H₂⁺ at a bond length of 4 in a spheroidal cavity, lowest πu state: a two-sided bound from Temple's inequality, and the terms that raise the lower bound

An electron moves around two fixed nuclei on the z axis: A, of charge 1, at z = −2, and B, of charge 1, at z = 2. Its distances are a from A and b from B. A hard wall confines it to a + b ≤ 12. E is the lowest level with angular momentum 1 about the z axis. In atomic units, without the constant Coulomb energy between A and B,
  H = −∇²/2 + V, with V = −1/a − 1/b.
The task is to bound E from both sides, without a basis set. Proved bounds are rounded outwards at each step, starting from unrounded values. The window and the final percentages come from the printed energies, and a number after “at most” is rounded up.

Use the prolate spheroidal coordinates λ = (a + b)/4 and μ = (a − b)/4, and let p = λ² − μ², so that 1 ≤ λ ≤ 3, −1 ≤ μ ≤ 1 and V = −λ/p. The lowest state is unique and has no nodes beyond those that its symmetry forces, so it is χ times a function of λ and μ that is even in μ, where χ = x + iy. As ∇²χ = 0, ∇²(χf) = χΔf, where Δf = ∇²f + 2∇χ·∇f/χ. Then
  |∇λ|² = (λ² − 1)/(4p), |∇μ|² = (1 − μ²)/(4p), ∇λ·∇μ = 0, Δλ = λ/p, Δμ = −μ/p.

Let E₁ be the next level among states of this form, or the start of their continuum if there is none. On these states (H − E)(H − E₁) ≥ 0, as no level lies between. For a trial state with mean ⟨H⟩ < E₁ and variance σ² = ⟨H²⟩ − ⟨H⟩², that gives
  ⟨H⟩ − σ²/(E₁ − ⟨H⟩) ≤ E ≤ ⟨H⟩ (Temple's inequality).
E₁ may be replaced by a proved lower bound that is still above ⟨H⟩, but not by a variational estimate, which is too high. So first bound E₁ from below.

Share the kinetic energy between K = −κ∇²/2 − 1/a − 1/b and L = −η²∇²/2, with κ + η² = 1.
Take K first, without the wall. In every state of this symmetry ⟨1/a⟩ = ⟨1/b⟩, so both nuclei may be put at A. Dropping the condition on parity can then only lower each level. The result is hydrogen-like, with levels −2/(κn²), and among all states with this angular momentum about the axis there is one with n = 2 below those with n = 3. So its two lowest levels are at least K₀ = −1/(2κ) and K₁ = −2/(9κ).
Now take L. The spheroid lies inside a sphere of radius 6, which has lower levels. The kinetic energy's levels are η²j²/72, where for the two lowest of this symmetry j is the first zero of the Bessel function of order 3/2 (j² > 20.19) or 7/2 (j² > 48.83). So its two lowest levels are at least L₀ = 0.2804η² and L₁ = 0.6781η².
By Weyl's inequality, E₁ is at least K₁ + L₀ and at least K₀ + L₁. Scan η from 0 to 0.95 in steps of 0.05. Some of the results, including the best, are:
  η | K₁ + L₀ | K₀ + L₁
  0 | −0.223 | −0.500
  0.3 | −0.219 | −0.489
  0.6 | −0.247 | −0.538
  0.9 | −0.943 | −2.083
  0.35 | −0.219 | −0.487
The best is η = 0.35, which proves E₁ ≥ −0.219.

So use E₁ ≥ −0.219. Now take ψ = χwP exp(−S), where w = 3 − λ vanishes on the wall. For any function g,
  H(χg exp(−S)) = χ(Wg + ∇S·∇g − Δg/2) exp(−S), with W = V + ΔS/2 − |∇S|²/2.
The variance is the mean square of Hψ/ψ − ⟨H⟩, the deviation of the local energy. Each round shows how much of it lies in a few regions, but chooses its term by scanning a fixed list of 13 terms for P and 3 for S, with S limited to three terms in all. A constant in a denominator is tried at two values, and the better is used. Terms are ranked by the lower bound that they give. The best term, one of the next four, the one with the lowest ⟨H⟩ and a few drawn at random are shortlisted and optimized more thoroughly, and the best of them is kept. A large variational calculation, which is no part of the proof, is done first to set the regions and the constants, to measure gains and to judge when to stop.
The tables below are only computed. Those of the shortlists use unrounded values, and leave out near-ties with the best. For each state that is kept, P is optimized again after S is rounded, and ⟨H⟩ and σ² are enclosed by quadrature with rigorous error bounds.

Start with S = 0.96λ and P = 1.
Then ⟨H⟩ ≈ −0.30350 and σ² ≤ 0.00164. Temple's correction is at most 0.00164/0.0844 ≤ 0.0195, which proves −0.3230 ≤ E ≤ −0.3034.

Round 1. Of four regions, which may overlap, those with the most variance are:
  region | probability | share of σ² | mean deviation there
  min(a, b) < 1.5 | 6% | 56% | −0.09
  λ < 1.25 | 8% | 33% | −0.022
  λ > 2.33 | 8% | 18% | −0.025
With all the parameters optimized again for each shortlisted term:
  term | its coefficient | ⟨H⟩ | σ² | lower bound
  μ² in S | −0.26 | −0.30498 | 4.18×10⁻⁴ | −0.3098
  μ⁶ in P | 0.13 | −0.30402 | 0.00124 | −0.3186
  λ in P | no gain (meaning under about 1% of what is left to gain)
  1/(1 + λ + μ) + 1/(1 + λ − μ) in P | 6.8 | −0.30471 | 3.90×10⁻⁴ | −0.3093
Keep 1/(1 + λ + μ) + 1/(1 + λ − μ) in P, although μ² in S gives a lower ⟨H⟩. Rounded, S = 0.6λ and P = 1 + 14(1/(1 + λ + μ) + 1/(1 + λ − μ)).
Then ⟨H⟩ ≈ −0.304747 and σ² ≤ 3.91×10⁻⁴. Temple's correction is at most 3.91×10⁻⁴/0.0857 ≤ 0.00457, which proves −0.30932 ≤ E ≤ −0.30474.

Round 2. Of four regions, which may overlap, those with the most variance are:
  region | probability | share of σ² | mean deviation there
  min(a, b) < 1.5 | 7% | 39% | −0.007
  λ < 1.25 | 8% | 27% | 0.013
  λ > 2.33 | 8% | 14% | 0.013
With all the parameters optimized again for each shortlisted term:
  term | its coefficient | ⟨H⟩ | σ² | lower bound
  λ in P | −0.18 | −0.304748 | 3.75×10⁻⁴ | −0.30913
  λμ² in P | 0.23 | −0.305083 | 1.92×10⁻⁴ | −0.30732
  μ² in P | 0.31 | −0.305077 | 1.87×10⁻⁴ | −0.30725
  μ² in S | −0.16 | −0.305030 | 2.30×10⁻⁴ | −0.30770
Keep μ² in P, although λμ² in P gives a lower ⟨H⟩. Rounded, S = 0.8λ and P = 1 + 0.9(1/(1 + λ + μ) + 1/(1 + λ − μ)) + 0.3μ².
Then ⟨H⟩ ≈ −0.305068 and σ² ≤ 1.89×10⁻⁴. Temple's correction is at most 1.89×10⁻⁴/0.0860 ≤ 0.00220, which proves −0.30727 ≤ E ≤ −0.30506.

Round 3. Of four regions, which may overlap, those with the most variance are:
  region | probability | share of σ² | mean deviation there
  min(a, b) < 1.5 | 7% | 19% | −0.007
  λ < 1.25 | 8% | 13% | −0.002
  λ > 2.33 | 8% | 45% | 0.001
With all the parameters optimized again for each shortlisted term:
  term | its coefficient | ⟨H⟩ | σ² | lower bound
  λ² in S | −0.090 | −0.305155 | 3.34×10⁻⁵ | −0.30554
  1/λ in P | 0.23 | −0.305092 | 1.75×10⁻⁴ | −0.30712
  λ³ in P | 0.017 | −0.305145 | 4.75×10⁻⁵ | −0.30570
  λμ² in P | 0.096 | −0.305098 | 1.71×10⁻⁴ | −0.30709
  1/(3 + λ + μ) + 1/(3 + λ − μ) in P | 61 | −0.305101 | 1.57×10⁻⁴ | −0.30692
Keep λ² in S. Rounded, S = 1.36λ − 0.09λ² and P = 1 − 0.2(1/(1 + λ + μ) + 1/(1 + λ − μ)) + 0.27μ².
Then ⟨H⟩ ≈ −0.3051576 and σ² ≤ 3.37×10⁻⁵. Temple's correction is at most 3.37×10⁻⁵/0.0861 ≤ 3.92×10⁻⁴, which proves −0.305550 ≤ E ≤ −0.305157.

Round 4. Of four regions, which may overlap, those with the most variance are:
  region | probability | share of σ² | mean deviation there
  min(a, b) < 1.5 | 8% | 39% | 0.001
  λ < 1.25 | 9% | 38% | 0.005
  λ > 2.33 | 8% | 26% | 0.004
With all the parameters optimized again for each shortlisted term:
  term | its coefficient | ⟨H⟩ | σ² | lower bound
  1/(3 + λ + μ) + 1/(3 + λ − μ) in P | −1.2 | −0.3051638 | 1.32×10⁻⁵ | −0.305317
  1/λ² in P | −0.074 | −0.3051659 | 1.66×10⁻⁵ | −0.305358
  1/λ in P | −0.15 | −0.3051661 | 1.45×10⁻⁵ | −0.305334
  λ³ in P | 0.0060 | −0.3051602 | 2.73×10⁻⁵ | −0.305477
  μ⁴ in S | −0.029 | −0.3051590 | 2.18×10⁻⁵ | −0.305412
Keep 1/(3 + λ + μ) + 1/(3 + λ − μ) in P, although 1/λ in P gives a lower ⟨H⟩. Rounded, S = 1.67λ − 0.131λ² and P = 1 − 0.009(1/(1 + λ + μ) + 1/(1 + λ − μ)) + 0.15μ² − 1.22(1/(3 + λ + μ) + 1/(3 + λ − μ)).
Then ⟨H⟩ ≈ −0.3051631 and σ² ≤ 1.34×10⁻⁵. Temple's correction is at most 1.34×10⁻⁵/0.0861 ≤ 1.56×10⁻⁴, which proves −0.305320 ≤ E ≤ −0.305163.

Round 5. Of four regions, which may overlap, those with the most variance are:
  region | probability | share of σ² | mean deviation there
  min(a, b) < 1.5 | 8% | 31% | 0.0013
  λ < 1.25 | 9% | 28% | −0.0011
  λ > 2.33 | 8% | 24% | 0.0034
With all the parameters optimized again for each shortlisted term:
  term | its coefficient | ⟨H⟩ | σ² | lower bound
  λμ⁴ in P | 0.010 | −0.3051696 | 4.60×10⁻⁶ | −0.305223
  μ² in S | −0.14 | −0.3051714 | 2.71×10⁻⁶ | −0.305203
  μ⁶ in P | 0.010 | −0.3051685 | 6.25×10⁻⁶ | −0.305241
  1/λ in P | 0.045 | −0.3051624 | 1.27×10⁻⁵ | −0.305310
Keep μ² in S. Rounded, S = 1.74λ − 0.1404λ² − 0.14μ² and P = 1 + 0.041(1/(1 + λ + μ) + 1/(1 + λ − μ)) + 0.073μ² − 1.404(1/(3 + λ + μ) + 1/(3 + λ − μ)).
Then ⟨H⟩ ≈ −0.30517139 and σ² ≤ 2.72×10⁻⁶. Temple's correction is at most 2.72×10⁻⁶/0.0861 ≤ 3.16×10⁻⁵, which proves −0.3052030 ≤ E ≤ −0.3051713.

Round 6. Of four regions, which may overlap, those with the most variance are:
  region | probability | share of σ² | mean deviation there
  min(a, b) < 1.5 | 8% | 13% | within ±0.00005
  λ < 1.25 | 9% | 16% | −0.0003
  λ > 2.33 | 8% | 50% | 0.0025
With all the parameters optimized again for each shortlisted term:
  term | its coefficient | ⟨H⟩ | σ² | lower bound
  λ in P | −0.035 | −0.30517151 | 2.56×10⁻⁶ | −0.3052012
  λ²μ² in P | 0.00085 | −0.30517148 | 2.63×10⁻⁶ | −0.3052020
  λ³ in P | 0.0011 | −0.30517139 | 2.61×10⁻⁶ | −0.3052016
  1/(1 + λ) in P | 0.43 | −0.30517196 | 1.13×10⁻⁶ | −0.3051851
  1/λ in P | 0.051 | −0.30517203 | 9.28×10⁻⁷ | −0.3051828
Keep 1/λ in P. Rounded, S = 1.9λ − 0.1614λ² − 0.125μ² and P = 1 + 0.0476(1/(1 + λ + μ) + 1/(1 + λ − μ)) + 0.074μ² − 1.693(1/(3 + λ + μ) + 1/(3 + λ − μ)) + 0.0503/λ.
Then ⟨H⟩ ≈ −0.30517202 and σ² ≤ 9.32×10⁻⁷. Temple's correction is at most 9.32×10⁻⁷/0.0861 ≤ 1.09×10⁻⁵, which proves −0.3051830 ≤ E ≤ −0.3051720.
In one more round, the best term closes less than a fifth of the gap from the last table's best bound to the large calculation's E, so stop here.

The window is 1.1×10⁻⁵ wide. The large variational calculation gives E ≈ −0.3051723 and E₁ ≤ 0.153 (computed). So 97% of the window lies below E, and a better bound on E₁ could cut Temple's correction by at most 82%.